Handy–Bessis bounds for the asymmetric double well x⁴ + 3x³ + 0.5x² − x

A particle on the whole line has H = ½p² + V, with V = x⁴ + 3x³ + 0.5x² − x and ħ = m = 1. V has a local minimum of −4.04 at x ≈ −2.07; a local minimum of −0.169 at x ≈ 0.269; a local maximum of 0.319 at x ≈ −0.448. Bound the lowest level, E₀.

Bounds, including derived ones, are rounded outwards (lower ones down, upper ones up). Widths come from the printed numbers.

The lowest state has no node, so μₜ = ∫xᵗψ dx are the moments of a positive measure. For a test function h, (H − E)h = R with
  R = −0.5h″ + (x⁴ + 3x³ + 0.5x² − x − E)h.
At E = E₀, ∫Rψ dx = 0. Taking h = xᵗ gives
  μₜ₊₄ + 3μₜ₊₃ + 0.5μₜ₊₂ − μₜ₊₁ − Eμₜ − 0.5t(t − 1)μₜ₋₂ = 0
With μ₀ = 1, in terms of E, μ₁, μ₂ and μ₃,
  μ₄ = E + μ₁ − 0.5μ₂ − 3μ₃
  μ₅ = −3E − 3μ₁ + Eμ₁ + 2.5μ₂ + 8.5μ₃
  μ₆ = 1 + 8.5E + 8.5μ₁ − 3Eμ₁ − 7.25μ₂ + Eμ₂ − 23μ₃
  μ₇ = −3 − 23E − 20μ₁ + 8.5Eμ₁ + 20μ₂ − 3Eμ₂ + 61.75μ₃ + Eμ₃

Their Hankel matrix must be positive. For instance,
  μ₂μ₄ − μ₃² = Eμ₂ + μ₁μ₂ − 0.5μ₂² − 3μ₂μ₃ − μ₃² ≥ 0
Where that fails, some h has R > 0, which the integral above forbids at E₀. At E = −3,
  h = x⁶ − 20x⁴ + 160x² + 210x + 112
  h″ = 30x⁴ − 240x² + 320
  R = x¹⁰ + 3x⁹ − 19.5x⁸ − 61x⁷ + 153x⁶ + 710x⁵ + 747x⁴ + 281x³ + 446x² + 518x + 176
R is positive, with minimum 1.7 at x ≈ −2.08. As h > 0 too, the local energy E + R/h exceeds E, and E₀ > −3 (Barta).
At E = −1.6,
  h = x⁸ + 9x⁷ + 26x⁶ + 20x⁵ − 12x⁴ + 10x³ + 50x² + 70x + 36
  h″ = 56x⁶ + 378x⁵ + 780x⁴ + 400x³ − 144x² + 60x + 100
  R = x¹² + 12x¹¹ + 53.5x¹⁰ + 101.5x⁹ + 53.6x⁸ − 27.6x⁷ + 67.6x⁶ + 80x⁵ − 148.2x⁴ − 91x³ + 100x² + 46x + 7.6
R is positive, with minimum 0.94 at x ≈ −2.51. Here h changes sign at x ≈ −2.87 and −0.813. Kept only where h < 0, so that hR < 0, the test function is a trial state of energy below E, so E₀ < −1.6.
The table has the best bounds found as more moments are used, each with an exactly checked h. Diagonalization guides the search for E. The interval's width is relative to the first excitation energy, E₁ − E₀ ≈ 2.64.

moments up to | matrix size | E₀ | width | seconds
x⁴ | 3 | ≥ −4.1 | — | 0.02
x⁶ | 4 | ≥ −4.1 | — | 0.02
x⁸ | 5 | ≥ −3.1 | — | 0.03
x¹⁰ | 6 | [−2.9, 0.5] | 1.3 | 0.04
x¹² | 7 | [−2.8, −1.76] | 0.39 | 0.04
x¹⁴ | 8 | [−2.41, −1.77] | 0.24 | 0.05
x¹⁶ | 9 | [−2.35, −2.06] | 0.11 | 0.06
x²⁰ | 11 | [−2.241, −2.182] | 0.022 | 0.09
x²⁴ | 13 | [−2.230, −2.218] | 0.0045 | 0.1
x²⁸ | 15 | [−2.2252, −2.2232] | 7.6×10⁻⁴ | 0.2
x³² | 17 | [−2.22392, −2.22359] | 1.3×10⁻⁴ | 0.1
x⁴⁰ | 21 | [−2.2237664, −2.2237581] | 3.1×10⁻⁶ | 0.4

Any positive factor may multiply both the measure and the test function, which changes the recursion. With moments up to x²⁰, and factors scaled to the diagonalized state's size:

factor | E₀ | width
exp(−0.03x²) | [−2.241, −2.186] | 0.021
exp(−0.07x²) | [−2.242, −2.193] | 0.019
exp(−0.2x²) | [−2.247, −2.212] | 0.013

With the factor exp(−0.2x²),
  R = −0.5h″ + 0.4xh′ + (x⁴ + 3x³ + 0.42x² − x + 0.2 − E)h
  μₜ₊₄ + 3μₜ₊₃ + 0.42μₜ₊₂ − μₜ₊₁ + [0.2(2t + 1) − E]μₜ − 0.5t(t − 1)μₜ₋₂ = 0
At E = −2.7,
  h = x⁸ + 140x⁵ + 420x⁴ + 250x³ + 100x² + 200x + 250
  h′ = 8x⁷ + 700x⁴ + 1680x³ + 750x² + 200x + 200
  h″ = 56x⁶ + 2800x³ + 5040x² + 1500x + 200
  R = x¹² + 3x¹¹ + 0.42x¹⁰ + 139x⁹ + 846.1x⁸ + 1568.8x⁷ + 858.4x⁶ + 871x⁵ + 2532x⁴ + 359x³ − 2245x² − 340x + 625
R is positive, with minimum 11 at x ≈ −0.940. Also h > 0, so E₀ > −2.7.

moments up to | E₀ with this factor | width | seconds
x⁴ | ≥ −4.2 | — | 0.02
x⁶ | [−3.6, 0.9] | 1.7 | 0.03
x⁸ | [−3.4, 0.2] | 1.4 | 0.04
x¹⁰ | [−2.8, 0.1] | 1.1 | 0.03
x¹² | [−2.54, −1.4] | 0.43 | 0.03
x¹⁴ | [−2.47, −2.08] | 0.15 | 0.03
x¹⁶ | [−2.29, −2.08] | 0.080 | 0.04
x²⁰ | [−2.247, −2.212] | 0.013 | 0.05
x²⁴ | [−2.2272, −2.2213] | 0.0022 | 0.1
x²⁸ | [−2.22401, −2.2230] | 3.8×10⁻⁴ | 0.1
x³² | [−2.22384, −2.22369] | 5.7×10⁻⁵ | 0.2
x⁴⁰ | [−2.2237634, −2.2237605] | 1.1×10⁻⁶ | 0.4

E₀ is concave in the coefficient of x in V, with slope ⟨x⟩. The same method gives E₀ ≥ −2.0341828 at −1.1 and E₀ ≥ −2.4144573 at −0.9. The chords to E₀ ≤ −2.2237605 at −1 put ⟨x⟩ in [−1.907, −1.895], and diagonalization gives −1.901.

Let E* be the lowest level for V = x⁴ + 3x³ + 0.25x² − x. With test functions exp(−0.2x²) h,
  R = −0.5h″ + 0.4xh′ + (x⁴ + 3x³ + 0.17x² − x + 0.2 − E)h
  μₜ₊₄ + 3μₜ₊₃ + 0.17μₜ₊₂ − μₜ₊₁ + [0.2(2t + 1) − E]μₜ − 0.5t(t − 1)μₜ₋₂ = 0
  μ₄ = −0.2 + E + μ₁ − 0.17μ₂ − 3μ₃
  μ₅ = 0.6 − 3E − 3.6μ₁ + Eμ₁ + 1.51μ₂ + 8.83μ₃
  μ₆ = (−7660 + 88300E + 106300μ₁ − 30000Eμ₁ − 55011μ₂ + 10000Eμ₂ − 249800μ₃)/10000
At E = −4,
  h = x⁶ + 7x⁵ + 13x⁴ − 5x² + 14x + 18
  h′ = 6x⁵ + 35x⁴ + 52x³ − 10x + 14
  h″ = 30x⁴ + 140x³ + 156x² − 10
  R = x¹⁰ + 10x⁹ + 34.17x⁸ + 39.19x⁷ − 3.19x⁶ + 29.4x⁵ + 119.55x⁴ − 8.62x³ − 113.94x² + 46.4x + 80.6
R is positive, with minimum 1.1 at x ≈ −1.09. Also h > 0, so E* > −4.
Moments up to x⁴⁰ put E* in [−3.2108337, −3.2108301], and E* − E₀ in [−0.9870732, −0.9870667].